Delsarte–Yudin bounds for 41 particles on a circle with the flat-topped repulsion exp(−(r/0.8)⁸)

N = 41 classical particles lie on the unit circle in ℝ², and r is the chord between two. The energy E sums exp(−(r/0.8)⁸) over all 820 pairs, and E₀ is its minimum. Particles may coincide.

Bounds are rounded outwards (lower ones down, upper ones up). Gaps and the slack on the trial come from the printed bounds.

Write exp(−(r/0.8)⁸) as f(t), with t = x·y = 1 − r²/2. For a pair at the angle θ put P_k(t) = cos kθ. By the addition theorem, each structure factor S_k = 1 + (2/41) Σ_pairs P_k(t) is a sum of squares. For h = Σ c_k P_k,
E = 840.5 c₀ − 20.5 h(1) + Σ_pairs (f − h) + 20.5 Σ_(k≥1) c_k S_k,
so E₀ ≥ 840.5 c₀ − 20.5 h(1) if h ≤ f and c₁, c₂, … ≥ 0. Numerically f = 0.246 + 0.442 P₁ + 0.309 P₂ + 0.145 P₃ + 0.00530 P₄ − 0.0721 P₅ − 0.0820 P₆ − 0.0469 P₇ + … The negative P₅ term rules out h = f.

Linear programs find h, and interval arithmetic proves h ≤ f. The dual optimum (uncertified) gives a particle w partners at each contact point t, and its first negative S_k shows the least degree worth trying next. Up to degree 1 nothing beats h = 0 noticeably.
degree | t (w) with w ≥ 0.01 | f(t) | lower bound | next S_k ≤ −0.002 (k ≤ 41) | seconds
2 | −1 (13.5), 0.474 (26.5) | <10⁻¹², 0.001 | 0.3 | S₃ = −39 | 0.03
3 | −0.733 (19.5), 0.575 (17.2), 1 (3.4) | <10⁻¹², 0.045, 1 | 85.0 | S₄ = −28 | 0.04
4 | −1 (7.3), −0.448 (14.2), 0.558 (13.3), 1 (5.2) | <10⁻¹², <10⁻¹², 0.026, 1 | 114.68 | S₅ = −9.0 | 0.04
5 | −0.941 (9.5), −0.377 (12.1), 0.545 (12.9), 1 (5.5) | <10⁻¹², <10⁻¹², 0.017, 1 | 117.46 | S₈ = −16 | 0.04
8 | −1 (4.9), −0.825 (5.8), −0.352 (11), 0.544 (12.8), 1 (5.5) | <10⁻¹², <10⁻¹², <10⁻¹², 0.016, 1 | 117.65 | S₉ = −12 | 0.05
11 | −0.984 (7), −0.708 (3.6), −0.404 (10.2), 0.161 (1.2), 0.543 (12.4), 1 (5.6) | <10⁻¹², <10⁻¹², <10⁻¹², <10⁻¹², 0.016, 1 | 118.53 | S₁₄ = −5.2 | 0.06
15 | −0.986 (6.8), …, −0.389 (9.2), 0.189 (1.2), 0.543 (12.4), 1 (5.6) | <10⁻¹², …, <10⁻¹², <10⁻¹², 0.016, 1 | 118.59 | S₁₆ = −5.8 | 0.05
41 | −0.986 (6.5), …, −0.083 (0.54), 0.245 (1.1), 0.547 (12.2), 1 (5.6) | <10⁻¹², …, <10⁻¹², <10⁻¹², 0.018, 1 | 118.71 | – | 0.2

The best of 300 descents puts the particles on 6 sites, to within r = 0.02: 5 sites holding 7 and 1 site holding 6. Pairs of sites lie at t = −1 (×1), −1.000 (×2), −0.503 (×3), −0.499 (×2), −0.495 (×1), 0.499 (×4), 0.503 (×2). Its S_k start 0.022, 0.023, 0.024, 0.028, 0.039, 41, 0.0097. Its verified energy gives 118.71 ≤ E₀ ≤ 120.72. Random positions average 202.00, so the correlation energy (the amount that the upper bound saves) is 81.28. Relative to the correlation energy, the gap is 148% at degree 2, 44% at 3, 7.4% at 4, 4.0% at 5, 3.8% at 8, 2.7% at 11, 2.6% at 15 and 2.5% at 41.

A short certificate is exactly
h = 0.16533 + 0.3078 P₁ + 0.2418 P₂ + 0.1543 P₃ + 0.0736 P₄ + 0.0209 P₅ + 0.0088 P₈ + 0.0134 P₉ + 0.0102 P₁₀ + 0.0038 P₁₁,
with h ≤ f proved on 22 subintervals. It has h(1) = 0.99993 against f(1) = 1, so E₀ ≥ 118.46. Its slack on the trial is 2.26. From unrounded values, the S_k supply 18.1% of that, including S₁ (6.1%), S₂ (5.0%) and S₃ (3.4%). The table shares out the rest, assigning the trial's pairs to the nearest local minimum of f − h.
t | P₁, P₂, P₃, P₄, P₅, P₈, P₉, P₁₀, P₁₁ | f | h | pairs | share of slack
−0.983 | −0.983, 0.933, −0.85, 0.739, −0.603, 0.093, 0.091, −0.272, 0.444 | <10⁻¹² | −0.00020 | 140 | 2.9%
−0.704 | −0.704, −0.009, 0.716, −1, 0.691, 0.999, −0.679, −0.044, 0.74 | <10⁻¹² | −0.00002 | 0 | 0%
−0.408 | −0.408, −0.667, 0.952, −0.11, −0.863, −0.976, 0.598, 0.488, −0.996 | <10⁻¹² | −0.00011 | 280 | 5.2%
0.16 | 0.16, −0.949, −0.464, 0.8, 0.72, 0.281, 0.992, 0.036, −0.981 | <10⁻¹² | −0.00001 | 0 | 0%
0.543 | 0.543, −0.41, −0.989, −0.663, 0.268, −0.12, −0.899, −0.856, −0.031 | 0.01561 | 0.01555 | 280 | 73.4%
1 | 1, 1, 1, 1, 1, 1, 1, 1, 1 | 1.00000 | 0.99993 | 120 | 0.4%

The same h gives E₀ ≥ 0.082665N² − 0.499965N for every N.
N | lower | trial's sites × occupancy | upper
39 | 106.23 | 3×7 + 3×6 | 108.65
40 | 112.26 | 4×7 + 2×6 | 114.69
41 | 118.46 | 5×7 + 1×6 | 120.72
42 | 124.82 | 6×7 | 126.76
43 | 131.34 | 1×8 + 5×7 | 133.80

Must particles come close? If all pairs have r ≥ r₀, h ≤ f is only needed there, and degree 41 gives E ≥ 119.13 for r₀ = 0.02 and E ≥ 122.45 for r₀ = 0.05. The last exceeds the upper bound, so every ground state has a pair with r < 0.05.